Casimir bounds for a Heisenberg magnet in a field on an infinite decorated chain of three sites per cell

Site i has spin sᵢ and spin vector Sᵢ (ħ = 1). H is the sum of h over all shifts of the site numbers by multiples of 3. Enclose the ground-state energy per cell, e₀, for
  h = S₁·S₂ + 2S₂·S₃ + 3S₂·S₄ + 2S₂·S₅ + 2S₃·S₄ − 7(S₁ᶻ + S₂ᶻ + S₃ᶻ), with all spins 1

Bounds are rounded outwards (lower ones down, upper ones up). Percentages come from the rounded numbers as printed.

Giving each term its own lowest eigenvalue, e₀ ≥ −41. Larger blocks can do better, and the addition of angular momenta solves some of them. Translates of a term count as the same term.

If the spins of two groups of sites add up to p ≥ q, the scalar product of their spin vectors is at least −q(p + 1). Two groups of sites whose spins add up to p and q have, at total spin S, a scalar product of at least [S(S+1) − p(p+1) − q(q+1)]/2. When a block's field μ equals one of its allowed values of S, S(S+1)/2 − μS is least there. Allowing single bonds to take shares of the field, write h as the sum of the left sides in
  3[S₄·S₂ − (S₂ + S₄)ᶻ] ≥ 3[(2 − 2·2)/2 − 1] = −6
  2[S₄·S₃ − 2(S₃ + S₄)ᶻ] ≥ 2[(6 − 2·2)/2 − 4] = −6
  S₁·S₂ ≥ −1·2 = −2
  (3/2)S₅·S₂ ≥ −(3/2)·1·2 = −3
  (1/2)[S₅·S₂ − (S₂ + S₅)ᶻ] ≥ (1/2)[(2 − 2·2)/2 − 1] = −1
  S₂·S₃ − (S₂ + S₃)ᶻ ≥ (2 − 2·2)/2 − 1 = −2
  S₂·S₃ − 2(S₂ + S₃)ᶻ ≥ (6 − 2·2)/2 − 4 = −3
The shared terms add up: −3 − 2·2 = −7 for S₁ᶻ; −3 − (1/2)·2 − 1 − 1·2 = −7 for S₂ᶻ; −2·2 − 1 − 1·2 = −7 for S₃ᶻ; 3/2 + 1/2 = 2 for S₂·S₅; 1 + 1 = 2 for S₂·S₃. So e₀ ≥ −23.

Allowing stars (a site with some of its neighbours), write h as the sum of the left sides in
  (3/4)[S₄·S₃ − 2(S₃ + S₄)ᶻ] ≥ (3/4)[(6 − 2·2)/2 − 4] = −9/4
  (3/4)[S₅·S₂ − (S₂ + S₅)ᶻ] ≥ (3/4)[(2 − 2·2)/2 − 1] = −3/2
  (5/4)[S₄·(S₂ + S₃) − 2(S₂ + S₃ + S₄)ᶻ] ≥ (5/4)[(6 − 2 − 6)/2 − 4] = −25/4
  (3/8)[S₂·(S₁ + S₃) − 2(S₁ + S₂ + S₃)ᶻ] ≥ (3/8)[(6 − 2 − 6)/2 − 4] = −15/8
  (9/8)[S₂·(S₃ + S₄) − 2(S₂ + S₃ + S₄)ᶻ] ≥ (9/8)[(6 − 2 − 6)/2 − 4] = −45/8
  (1/8)S₅·(S₂ + S₄ + S₇ + S₈) ≥ −(1/8)·1·5 = −5/8
  (1/2)S₅·(S₂ + S₄ + S₆ + S₇ + S₈) ≥ −(1/2)·1·6 = −3
Here 3/4 + 5/4 = 2 for S₃·S₄; −(3/4)·2 − (5/4)·2 − (3/8)·2 − (9/8)·2 = −7 for S₁ᶻ, S₃ᶻ, S₂ᶻ; 3/4 + (1/8)·2 + (1/2)·2 = 2 for S₂·S₅; 5/4 + 9/8 + 1/8 + 1/2 = 3 for S₂·S₄; 3/8 + 1/8 + 1/2 = 1 for S₁·S₂; 3/8 + 9/8 + 1/2 = 2 for S₂·S₃. So e₀ ≥ −169/8 = −21.125.

Over all pairs of a group with total spin S, Σ Sᵢ·Sⱼ = [S(S+1) − Σ sᵢ(sᵢ+1)]/2. Allowing fully connected groups, write h as the sum of the left sides in
  −S₃ᶻ ≥ −1
  (1/2)[S₄·S₃ − 2(S₃ + S₄)ᶻ] ≥ (1/2)[(6 − 2·2)/2 − 4] = −3/2
  (1/2)S₅·(S₂ + S₈) ≥ −(1/2)·1·3 = −3/2
  (1/2)[S₂·(S₃ + S₄) − 2(S₂ + S₃ + S₄)ᶻ] ≥ (1/2)[(6 − 2 − 6)/2 − 4] = −5/2
  (1/2)[S₂·S₃ + S₂·S₄ + S₃·S₄ − 2(S₂ + S₃ + S₄)ᶻ] ≥ (1/2)[(6 − 3·2)/2 − 4] = −2
  S₂·S₃ + S₂·S₄ + S₃·S₄ − 3(S₂ + S₃ + S₄)ᶻ ≥ (12 − 3·2)/2 − 9 = −6
  S₂·S₄ + S₂·S₅ + S₄·S₅ − (S₂ + S₄ + S₅)ᶻ ≥ (2 − 3·2)/2 − 1 = −3
Here −1 − (1/2)·2 − (1/2)·2 − (1/2)·2 − 1·3 = −7 for S₃ᶻ; 1/2 + 1/2 + 1 = 2 for S₃·S₄, S₂·S₃; −(1/2)·2 − (1/2)·2 − (1/2)·2 − 1·3 − 1 = −7 for S₁ᶻ; (1/2)·2 + 1 = 2 for S₂·S₅; 1/2 + 1/2 + 1 + 1 = 3 for S₂·S₄; −(1/2)·2 − (1/2)·2 − 1·3 − 1·2 = −7 for S₂ᶻ. So e₀ ≥ −35/2 = −17.5. Allowing bipartite blocks (two groups with every bond between them) gains nothing.

For an upper bound, take the state, repeated every six sites, with
  S₅ + S₉ + S₁₀ (spin 3) and S₈ coupled to spin 2 up, with scalar product −4 and ⟨S₅ᶻ⟩ = ⟨S₉ᶻ⟩ = ⟨S₁₀ᶻ⟩ = 8/9, ⟨S₈ᶻ⟩ = −2/3
  S₆ᶻ = S₇ᶻ = 1
In a group of sites at its largest spin p, Sᵢ acts as sᵢ/p times the group's spin, and an inner bond gives sᵢsⱼ. The moments follow from a rule: if spins p and q are coupled to total spin S with Sᶻ = S, the first has the mean z component [S(S+1) + p(p+1) − q(q+1)]/(2S + 2). A bond between separate factors of the state gives ⟨Sᵢᶻ⟩⟨Sⱼᶻ⟩. Two cells give e₀ ≤ [−2/3 + 2·(−4/3) + 3·(−4/3) + 2·(−2/3)·(8/9) + 2 + (8/9)·(8/9) + 2·(8/9) + 3·(8/9) + 2·(−4/3) + 2 − 7·4]/2 = −1213/81 ≤ −14.9753.

Hence −17.5 ≤ e₀ ≤ −14.9753, a gap of 17% of the trial energy's depth below the spectrum's mean (at 0).